How small can Ag²⁹⁺ be?

Ag²⁹⁺ (argon-like silver) has 18 electrons and a fixed nucleus, with H = Σᵢ(−½∇ᵢ² − 47/rᵢ) + W (continuum, nonrelativistic, atomic units), where W sums 1/rᵢⱼ over 153 pairs. What do bounds on energies prove about ⟨Σrᵢ⟩, ⟨Σrᵢ²⟩ and ⟨Σ1/rᵢ²⟩ in an exact ground state, of energy E?

Bounds are rounded outwards (lower ones down, upper ones up), as are the two percentages that pin ⟨Σ1/rᵢ²⟩. The gap and percentages come from the printed numbers.

The Hartree–Fock determinant [Ne] 3s² 3p⁶ ¹S gives E ≤ −4611.0. So for an observable A and any number t, a lower bound L on H + tA gives, in the ground state, t⟨A⟩ ≥ L − E ≥ L + 4611.0. Smearing the 18 electrons to Gaussians of width s lowers their repulsion, and their difference from a screening charge (charges q shaped like exp(−r²/a²)) has a positive Coulomb energy. Dropping that square gives Onsager's inequality W ≥ Σᵢu(rᵢ) − D, with u(r) = maxₛ[Σq erf(r/√(a² + s²))/r − 1/(√(2π)s)] and D = ΣΣqq′/√(π(a² + a′²)). That leaves independent electrons, whose lowest levels we add up. At t = 0, (q, a) = (1.9, 0.033), (6.6, 0.097), (9.4, 0.29) gives D ≤ 780.43 (the unrounded sum of self-energies near 43.6, 179, 122 and cross terms near 138, 69.0, 229). At a few radii, with one term for each Gaussian and the smeared electron's self-energy last, adding the terms as rounded:

r | best s | u(r) | screened charge 47 − ru
0.02 | 0.023 | 49 + 74 + 36 − 17 = 142 | 44.2
0.05 | 0.032 | 33.3 + 67.5 + 36.0 − 12.5 = 124.3 | 40.8
0.1 | 0.049 | 18.7 + 53.3 + 34.7 − 8.1 = 98.6 | 37.1
0.2 | 0.088 | 9.5 + 32.0 + 30.5 − 4.5 = 67.5 | 33.5
0.5 | 0.21 | 3.80 + 13.17 + 17.89 − 1.90 = 32.96 | 30.5
1 | 0.48 | 1.89 + 6.57 + 9.29 − 0.83 = 16.92 | 30.1

Lower bounds on the filled levels of −½∇² − 47/r + u are 1s² −969.78, 2s² −186.83, 2p⁶ −179.07, 3s² −68.55, 3p⁶ −65.58, so E ≥ −3918.22 − 780.43 ≥ −4698.7. That gap, 87.7 or 1.9% of the upper bound's size, gets divided by t, so t can't be small, while a large t distorts the atom.

The virial theorem puts the kinetic energy at T ≤ 4698.7. Hardy's inequality gives ⟨Σ1/rᵢ²⟩ ≤ 8T ≤ 37590. Filling oscillator shells, 2 × 1.5 + 6 × 2.5 + 10 × 3.5 = 53, gives ⟨Σrᵢ²⟩ ≥ 53²/2T ≥ 0.29. Filling hydrogenic ones gives ⟨Σ1/rᵢ⟩ ≤ 2√((2/2 + 8/8 + 8/18)T) ≤ 215, so ⟨Σrᵢ⟩ ≥ 18²/215 ≥ 1.50. Adding tA to the one-electron potential, and refitting the screening, gives, around the best t:

A | t | L | ⟨A⟩
Σ1/rᵢ² | −0.015 | −4876.5 | ≤ 17700
Σ1/rᵢ² | −0.03 | −5083.2 | ≤ 15740
Σ1/rᵢ² | −0.07 | −5870.9 | ≤ 17999
Σ1/rᵢ² | 0.02 | −4495.1 | ≥ 5795
Σ1/rᵢ² | 0.05 | −4241.8 | ≥ 7384
Σ1/rᵢ² | 0.1 | −3911.8 | ≥ 6992
Σrᵢ | 100 | −4352.5 | ≥ 2.58
Σrᵢ | 200 | −4047.8 | ≥ 2.81
Σrᵢ | 500 | −3262.3 | ≥ 2.69
Σrᵢ² | 150 | −4550.2 | ≥ 0.40
Σrᵢ² | 300 | −4433.2 | ≥ 0.59
Σrᵢ² | 700 | −4208.4 | ≥ 0.57

With the term 300r², (q, a) = (1.8, 0.033), (6.4, 0.1), (9.8, 0.21) gives D ≤ 906.38 and, per electron, the lower bounds 1s² −960.08, 2s² −171.83, 2p⁶ −165.22, 3d⁸ −33.95, so H + tA ≥ −3526.74 − 906.38 ≥ −4433.2. Hence ⟨Σrᵢ²⟩ ≥ (−4433.2 + 4611.0)/300 ≥ 0.59. Compared with t = 0, this filling has 8 more in 3d, with 2 fewer in 3s and 6 fewer in 3p.

With the term 200r, (q, a) = (1.8, 0.033), (6.9, 0.1), (9.3, 0.21) gives D ≤ 926.67 and, per electron, the lower bounds 1s² −951.45, 2s² −150.19, 2p⁶ −145.77, 3d⁸ −5.40, so H + tA ≥ −3121.10 − 926.67 ≥ −4047.8. Hence ⟨Σrᵢ⟩ ≥ (−4047.8 + 4611.0)/200 ≥ 2.81.

The term −0.03/r² lowers the effective l of s states to √(¼ − 0.06) − ½ = −0.064. Then (q, a) = (1.9, 0.03), (6.7, 0.093), (9.4, 0.29) gives D ≤ 811.60 and, per electron, the lower bounds 1s² −1118.51, 2s² −201.11, 2p⁶ −181.96, 3s² −71.78, 3p⁶ −66.16, so H + tA ≥ −4271.52 − 811.60 ≥ −5083.2. Hence ⟨Σ1/rᵢ²⟩ ≤ (−5083.2 + 4611.0)/(−0.03) ≤ 15740.

For comparison, per electron in the determinant's (not canonical) orbitals:

subshell | ⟨1/r²⟩ | ⟨r⟩ | ⟨r²⟩
1s | 4336 | 0.0324 | 0.00140
2s | 464 | 0.139 | 0.0226
2p | 154 | 0.119 | 0.0170
3s | 110 | 0.344 | 0.134
3p | 35.9 | 0.331 | 0.126
sum over all 18 | 10959 | 3.73 | 1.17

So ⟨Σ1/rᵢ²⟩, of which 1s supplies 79%, is pinned between 67% and 144% of the determinant's value. The bound on ⟨Σrᵢ⟩ reaches 75% (from T alone, 40%), and that on ⟨Σrᵢ²⟩, of which 3p supplies 65%, reaches 50% (from T alone, 25%). Neither gets an upper bound, since for t < 0 the energy is unbounded below.